Exactly solvable pieces for the mixed-spin (1/2, 1) Heisenberg model on a partly bond-decorated star lattice, J = (1, 1)

Spins 1/2 (A sites) and 1 (B sites) sit on the infinite star lattice with an extra site on each bond of one kind. Its 2D cell has twelve sites (A1 to A6, B1 to B6), and A6(0,1) is A6 shifted by (0,1) cells. Each cell's 15 bonds form two symmetry classes:
class 1, J₁ = 1: A1–B1, A1–B2, A2–B3, A2–B6, A3–B2, A3–B4, A4–B1, A4–B4, A5–B3, A5–B5, A6–B5, A6–B6 (making hexagons)
class 2, J₂ = 1: A1–A2, A3–A6(0,1), A4–A5(−1,1) (original bonds, making dimers)
H = Σ J Sᵢ·Sⱼ counts each bond once, with ħ = 1. Bound the ground-state energy per site, e.

Decimal bounds are rounded outwards (lower ones down, upper ones up). Gaps and percentages come from the printed numbers.

Let cₖ be the mean of ⟨S·S⟩ over class k. The classes have 1 and 1/4 bonds per site, so e = c₁ + (1/4)c₂. An operator inequality on a small piece, averaged over its symmetry copies, constrains c₁ and c₂ in any state. Minimizing e under such constraints gives a lower bound. A piece's sites are numbered as listed, and a sum of spins shares its letter with its quantum number.

Single bonds allow −1 ≤ c₁ ≤ 1/2 for spins 1/2 and 1 and −3/4 ≤ c₂ ≤ 1/4 for spins 1/2 and 1/2, so e ≥ −19/16, with the optimum c = (−1, −3/4).

Stars.
(a) On the two-arm star {A1, B1, B2}, K = S₂+S₃ and T = S₁+K give S₁·K = (1/2)T(T+1) − (1/2)K(K+1) − 3/8, with minimum −3/2 at (K, T) = (2, 3/2) (next −1 at (1, 1/2), then 0 at (0, 1/2)). Its two bonds of class 1 give 2c₁ ≥ −3/2, which the last optimum's −2 violates.
(b) On the three-arm star {A1, A2, B1, B2}, K = S₂+S₃+S₄ and T = S₁+K give S₁·K = (1/2)T(T+1) − (1/2)K(K+1) − 3/8, with minimum −7/4 at (K, T) = (5/2, 2) (next −5/4 at (3/2, 1), then −3/4 at (1/2, 0)). Its bonds 1–3, 1–4 (class 1) and 1–2 (class 2) give 2c₁ + c₂ ≥ −7/4, which the last optimum's −11/4 violates.
By (a) and (b), e = (1/4)(2c₁) + (1/4)(2c₁ + c₂) ≥ −3/8 − 7/16 = −13/16, now at c = (−3/4, −1/4).

Trial states give upper bounds.
Put A2, A5, A6, B1, B2 and B4 down and A1, A3, A4, B3, B5 and B6 up in every cell. Then 12 of 12 and 3 of 3 bonds are antiparallel, so c = (−1/2, −1/4) and e ≤ −9/16 = −0.5625.
On each antiparallel bond, with i up and j down, now apply exp(−2iθ SˣᵢSʸⱼ), and write s = sin θ, u = cos θ. These gates commute, and a partner of spin S shortens a site's mean spin by u^(2S). Summing 2S over a site's partners gives m = 5 (A1, A2, A3, A4, A5, A6) and 2 (B1, B2, B3, B4, B5, B6). With g = uᵐ⁻¹, a gated bond's ⟨S·S⟩ is multiplied by gᵢgⱼ + s(gᵢ + gⱼ):
  c₁ = −(1/2)u⁵ − (1/2)su − (1/2)su⁴
  c₂ = −(1/4)u⁸ − (1/2)su⁴
At s = 0.29, c ≈ (−0.6618, −0.2976) and e ≤ −0.7362.
Or isolate the two-arm stars {B2, A1, A3} and {B3, A2, A5} and the two-arm stars {A4, B1, B4} and {A6, B5, B6}, repeated in every cell. Rotation-averaged ground states make all other bonds vanish. On {B2, A1, A3}, K = S₂+S₃ and T = S₁+K give S₁·K = (1/2)T(T+1) − (1/2)K(K+1) − 1, with minimum −2 at (K, T) = (1, 0). On {A4, B1, B4}, the levels are those of (a). So e ≤ (−2 × 2 − 2 × 3/2)/12 = −7/12 < −0.5833.

Each row keeps the pieces above it, except in the last column. Gaps run from the exact fractions above to the −0.7362 of the gated state, relative to its magnitude.
pieces added | inequalities kept for these pieces (the strongest for each left side) | e ≥ | gap | e ≥ from these and single bonds
single bonds | 4 | −1.1875 | 61% | −1.1875
stars | 3 | −0.8125 | 10% | −0.8125
Of the inequalities kept in all rows together, one isn't printed above, as no bound in the table needs it.

So −0.8125 ≤ e ≤ −0.7362. The gated state leaves slack 0.1764 in (a) and 0.1288 in (b). Multiplied by 1/4 and 1/4, that is 58% and 42% of the gap of 0.0763. With e ≤ −0.7362, the inequalities above force −0.750 ≤ c₁ ≤ −0.597; −0.556 ≤ c₂ ≤ 0.056. Separable pairs have c₁ ≥ −1/2, so there are entangled bonds in class 1.